Five pairs in 10 levels of a triaxial oscillator, with a separable coupling

A grain has 10 twofold levels at ε₁, …, ε₁₀ = 0, 1.1, 2.2, 3.4, 3.4, 4.5, 5.6, 6.7, 7.9, 9. With b_i† creating a pair in level i and n_i = b_i†b_i = 0 or 1, H = Σ 2ε_i n_i − Σ G_ij b_i†b_j, where G_ij = 2·ij/100. Bound the lowest energy E of 10 electrons that are all paired (252 states).

Bounds are rounded outwards (lower ones down, upper ones up). Gaps come from the printed numbers.

The best single filling of five levels gives E ≤ 20.2 − 1.1 = 19.1. Second-order perturbation theory lowers that by 0.6²/1.98 + 0.48²/1.8 + 0.7²/3.92 + 0.8²/5.82 + … (25 terms) ≈ 1.254, to 17.846, which the bounds below show to be over E. ⟨H⟩ is linear in the positive matrix P_ij = ⟨b_i†b_j⟩ of trace 5, and a single pair's energies are ≥ −0.07, 1.83, 3.40, 5.10, …, so E ≥ 5·(−0.07) = −0.35. Yang's cap of 5·6/10 = 3 on P's eigenvalues gives E ≥ 3·(−0.07) + 2·1.83 ≥ 3.45.

Projected BCS gives E ≤ 15.222 and diagonalization gives E ≤ 15.215, a gain of 3.885 on the single filling, and gaps are shares of that. Minimizing ⟨H⟩ under more and more conditions that every state obeys (⪰ 0 marks a Gram matrix) gives lower bounds:
(1) P ⪰ 0, ⟨n_i⟩ ≤ 1 and Σ⟨n_i⟩ = 5 (55 moments, 20 ms): E ≥ 8.334, gap 177%. This optimum has |P(1,2)| = 1.00, above √((1 − ⟨n₁⟩)(1 − ⟨n₂⟩)) = √((1 − 1.00)(1 − 1.00)), which (2) forbids.
(2) Holes, ⟨b_i b_j†⟩ ⪰ 0 (55 moments, 30 ms): E ≥ 11.579, gap 94%.
(3) Positive density matrices for all 45 sets of two levels (100 moments, 0.1 s): E ≥ 11.579, no gain to these digits.
(4) ⟨n_i n_j⟩ ⪰ 0 and Σ_j ⟨n_i n_j⟩ = 5⟨n_i⟩ (100 moments, 0.1 s): E ≥ 15.152, gap 1.6%.
(5) The 20 matrices ⟨m b_i†b_j + (1 − m) b_j b_i†⟩ ⪰ 0, with m = n_k or 1 − n_k and i, j ≠ k (100 moments, 0.2 s): E ≥ 15.152, no gain to these digits.
(6) Both halves of (5) separately, with Σ_(k≠i,j) ⟨n_k b_i†b_j⟩ = 4 P_ij for i ≠ j (460 moments, 0.3 s): E ≥ 15.156, gap 1.5%.
At (5), dropping (2) gives 15.141, (3) gives 11.978 and (4) gives 13.627.

Some of the moments at some of these optima (uncertified), beside the trial states':
optimum | (1) | (2) | (4) | projected BCS | diagonalization
⟨n₁⟩ | 1.00 | 0.98 | 1.00 | 1.00 | 1.00
⟨n₂⟩ | 1.00 | 0.71 | 0.97 | 0.97 | 0.97
⟨n₃⟩ | 1.00 | 0.50 | 0.88 | 0.87 | 0.87
⟨n₄⟩ | 0.35 | 0.50 | 0.57 | 0.58 | 0.58
⟨n₅⟩ | 0.54 | 0.50 | 0.62 | 0.59 | 0.59
⟨n₆⟩ | 0.33 | 0.50 | 0.33 | 0.35 | 0.34
⟨n₇⟩ | 0.25 | 0.45 | 0.22 | 0.23 | 0.23
⟨n₈⟩ | 0.20 | 0.34 | 0.17 | 0.17 | 0.17
⟨n₉⟩ | 0.17 | 0.27 | 0.13 | 0.14 | 0.13
⟨n₁₀⟩ | 0.16 | 0.24 | 0.11 | 0.12 | 0.12
P(5,1) | 0.74 | 0.10 | 0.03 | 0.04 | 0.04
P(5,4) | 0.43 | 0.50 | 0.25 | 0.29 | 0.29
P(5,6) | 0.42 | 0.50 | 0.28 | 0.29 | 0.29
P(5,7) | 0.37 | 0.48 | 0.28 | 0.26 | 0.26
P(5,10) | 0.29 | 0.34 | 0.22 | 0.19 | 0.20
P's top eigenvalue | 5.00 | 3.67 | 1.91 | 1.92 | 1.92

In all, E is 15.156 to 15.215, with the lower bound from step (6), whose own certificate isn't printed. Other sectors are bounded by separate runs of step (6) and of the trial states. A single electron added to level 6 blocks it and brings ε = 4.5, for an energy of 21.342 to 21.407, while 5 pairs have 15.156 to 15.215 and 6 have 22.695 to 22.782. The first minus the mean of the other two, an odd–even difference, is 2.343 to 2.482, so an unpaired electron in this level costs energy.